Barta's bound for the XY model on a 12-site fragment of the triangular lattice

For 12 spins 1/2, H = Σ (−SᵢˣSⱼˣ − SᵢʸSⱼʸ) over 19 bonds: 1–3, 1–4, 2–5, 2–6, 3–4, 4–5, 4–7, 5–6, 5–7, 5–8, 6–8, 6–9, 7–8, 7–11, 8–9, 8–11, 9–10, 9–12, 10–12. Bound the lowest energy E with total Sᶻ = 0, and the step from E to the lowest energy with Sᶻ = 1.

Bounds are rounded outwards (lower ones down, upper ones up) unless marked “about”, and the stars' minima are rounded down. Errors and the step's range come from the printed bounds.

Every exchange element is −1/2, though the graph has odd loops, so E ≥ min Hψ/ψ for any ψ > 0 on the 924 configurations with 6 spins down. If a counts antiparallel bonds, ψ = 1 has Hψ/ψ = −0.5a. As a is at most 13 and averages 19×2×6×6/(12×11) = 114/11, −6.5 ≤ E ≤ −5.181.

Take ψ = tᵃ with t = 1.13. Exchanging an antiparallel bond's spins adds −½t^(the change in a) to the diagonal energy. The worst configuration at each a:
a | configurations | down spins of the worst | Hψ/ψ
13 | 124 | {1,2,7,8,9,10} | −½(7 + 4t⁻¹ + 2t⁻²) ≥ −6.054
12 | 176 | {1,5,6,7,8,10} | −½(4t + 6 + 2t⁻²) ≥ −6.044
11 | 184 | {1,3,6,7,8,9} | −½(4t² + 2t + 2 + t⁻¹ + 2t⁻²) ≥ −5.910
10 | 124 | {1,4,5,6,8,9} | −½(t³ + 3t² + 3t + 3) ≥ −5.832
9 | 164 | {1,3,6,8,9,11} | −½(t⁴ + 2t³ + 6t²) ≥ −6.089
8 | 94 | {4…9} | −½(2t³ + 6t²) ≥ −5.274
7 | 24 | {1,2,4,5,6,7} | −½(2t⁴ + 2t² + 2t + 1) ≥ −4.538
6 | 24 | {2,5,6,8,9,10} | −½(t⁵ + 3t³ + t² + 1) ≥ −4.225
5 | 8 | {1…6} | −½(3t⁴ + 2t³) ≥ −3.889
4 | 2 | {2,5,6,7,8,11} | −½(2t⁵ + 2t⁴) ≥ −3.473
So E ≥ −6.089. Raising t worsens the row a = 9, and lowering it a = 13. Numerically, those values of a hold 5.8% and 29% of the true state's weight.

For comparison, a star of d bonds with Sᶻ = m has its lowest level at −Δ/4 − ½√((d+1)²/4 + (Δ² − 1)m²) if |m| ≤ (d − 1)/2, where Δ = 0 is the zz coupling. Its polarized states, at Δd/4, lie higher. H is half the sum of the stars of 2, 4 and 5 bonds around every site, with the minima −½√(1.5² − 1×0.5²), −½√(2.5² − 1×0.5²) and −6/4, so E ≥ ½(−6×0.708 − 4×1.225 − 2×1.5) = −6.074.

The eigenvector certifies −5.60981 ≤ E ≤ −5.60980. Barta's and Rayleigh's bounds, each optimized, with parameters counted after symmetry and errors relative to that upper end:
  tᵃ (1 parameter): −6.060 (8.0%) and −5.502 (1.9%)
  a factor per bond (9 parameters): −5.835 (4.0%) and −5.596 (0.25%)
  + pairs at distance 2 (18 parameters, 0.1 s): −5.678 (1.2%) and −5.6087 (0.020%)
  + all pairs (21 parameters, 0.1 s): −5.658 (0.86%) and −5.60913 (0.012%)
Rayleigh's best t is about 1.214, and at its unrounded value Barta's bound is about −7.3.

With 5 spins down, such functions give [−5.55, −5.4813]. So by them alone the step lies between −5.55 + 5.60913 = 0.05913 and −5.4813 + 5.658 = 0.1767. That sector's eigenvector certifies [−5.48221, −5.48220], and the two eigenvectors narrow the difference to [0.12759, 0.12761].